²³Na in the d5/2–s1/2–d3/2 shell model with a surface delta force, spin 11/2

²³Na is modelled as three protons and four neutrons outside an inert ¹⁶O core, in the finite basis of the orbits 0d5/2, 1s1/2 and 0d3/2 at ε = 0, 0.9 and 5.1 MeV. They interact only through the surface delta force −4πA δ(Ω₁₂), with all radial integrals set to 1 and A = 0.8 MeV for pairs of isospin 0 and 0.7 MeV for isospin 1. Bound E, the lowest of the 1,476 levels with spin I = 11/2.

Bounds are rounded outwards (lower ones down, upper ones up). Gaps come from the printed numbers, and each set of other percentages is rounded to sum to 100%, counting any unlisted rest.

Diagonal elements of the interaction V, in MeV:
d5/2–d5/2, J = 0…5: −2.10, −1.30, −0.48, −0.73, −0.20, −1.14
d5/2–s1/2, J = 2, 3: −0.64, −1.60 (T = 0) and −0.84, 0 (T = 1)
d5/2–d3/2, J = 1…4: −2.88, −1.14, −0.59, −1.14 (T = 0) and 0, −0.24, 0, −0.80 (T = 1)
s1/2–s1/2, J = 0, 1: −0.70, −0.80
s1/2–d3/2, J = 1, 2: −1.60, −0.96 (T = 0) and 0, −0.56 (T = 1)
d3/2–d3/2, J = 0…3: −1.40, −0.96, −0.28, −0.96
Between J = 0 pairs in d5/2, s1/2, d3/2, V ≈ [−2.10, −1.21, −1.71; −1.21, −0.70, −0.99; −1.71, −0.99, −1.40].

Average over all determinants of protons (d5/2)³, neutrons (d5/2)⁴. Pair counts times means of the unrounded V, isospin 0 then 1, are 7·(−1.029) + 14·(−0.420) for d5/2–d5/2. With Σε = 0, this centroid, taken without regard to spin, is −13.08.

H is the sum over 21 pairs of V + (ε₁ + ε₂)/6, whose lowest eigenvalues, with their (J, T), are at least −4.227 (1, 0), −3.708 (0, 1), −2.542 (3, 0) and −2.050 (2, 0). So E ≥ 21·(−4.227) ≥ −88.77. By Sasaki's bound one pair state holds at most (7 − 1)/2 = 3 pairs, so filling the multiplets gives E ≥ 9·(−4.227) + 9·(−3.708) + 3·(−2.542) ≥ −79.05.

Minimizing ⟨H⟩ over two-body density matrices that obey necessary conditions gives a lower bound. Coupled to good angular momentum, the matrix has 63 entries, with ⟨I²⟩ = 143/4 (which fixes the spin only on average) and ⟨T²⟩ ≥ 3/4. D, Q and G require ⟨O†O⟩ ≥ 0 for O = aa, a†a† and a†a, and T1 and T2 require ⟨O†O + OO†⟩ ≥ 0 for a†a†a† and a†a†a, in blocks labelled by the rank and isospin of O. Where a row's optimum clearly violates a block not yet imposed, one is named.
conditions | blocks, largest size | E ≥ | gap | violated eigenvalue | time
D | 10, 5 | −50.86 | 528% | G(1, 0): −2.2 | 30 ms
DQ | 20, 5 | −50.86 | 528% | G(1, 0): −2.2 | 50 ms
DG | 22, 8 | −27.23 | 135% | T2(3/2, 1/2): −0.18 | 70 ms
DQG | 32, 8 | −27.23 | 135% | T2(3/2, 1/2): −0.18 | 90 ms
+T1 | 45, 22 | −26.70 | 126% | T2(1/2, 1/2): −0.15 | 0.2 s
+T2 | 60, 66 | −22.90 | 63% | – | 1 s
From above, diagonalization (3,303 states, 0.3 s) gives −19.10. So −22.90 ≤ E ≤ −19.10 MeV, with the lower bound from the +T2 row, whose own certificate isn't printed. Gaps to that upper bound are shares of 6.02 MeV, the trial state's gain below the centroid.

In the trial state, the DQG certificate's squares make up its gap of 8.13 MeV (G 86%, D 14%). Of its 12 G blocks, these matter most. Listed, from unrounded values, are the lowest eigenvalue at the DQ optimum, the MeV lost if the block is dropped, its squares' value in the trial state, and the main transitions in its leading square.
block | eigenvalue | loss | value | transitions
(1, 0) | −2.19 | 2.5 | 0.45 | 54% d3/2→d5/2, 28% d3/2→d3/2, 8% s1/2→s1/2
(2, 1) | −0.19 | 1.5 | 1.27 | 36% d3/2→s1/2, 22% s1/2→d5/2, 14% d3/2→d5/2
(3, 0) | −1.00 | 1.3 | 1.74 | 26% d5/2→s1/2, 25% s1/2→d5/2, 24% d3/2→d5/2
(1, 1) | −0.79 | 1.3 | 1.01 | 52% d3/2→d5/2, 22% d5/2→d5/2, 9% d5/2→d3/2
(2, 0) | −1.08 | 1.0 | 1.18 | 48% d3/2→s1/2, 29% d3/2→d5/2, 12% s1/2→d3/2
(3, 1) | −0.10 | 0.35 | 1.35 | 35% d5/2→d5/2, 24% d3/2→d5/2, 19% d5/2→s1/2

The orbits' occupations (uncertified), and the number of pairs in the fullest J = 0 isotriplet:
optimum | d5/2 | s1/2 | d3/2 | pairs
DQ | 4.18 | 1.75 | 1.07 | 12.49
DQG | 4.64 | 1.58 | 0.78 | 2.03
+T1 | 4.57 | 1.33 | 1.10 | 1.87
+T2 | 5.11 | 1.32 | 0.56 | 1.38
diagonalization | 5.16 | 1.38 | 0.45 | 0.74

With ⟨H⟩ ≤ −19.1 added, the last rung proves that the lowest state has, on average, 2.98 to 6.84 nucleons in d5/2, 0.02 to 3.26 in s1/2 and 0.00 to 1.98 in d3/2. So d5/2 holds at least 0.16 fewer than the 7 of simple filling.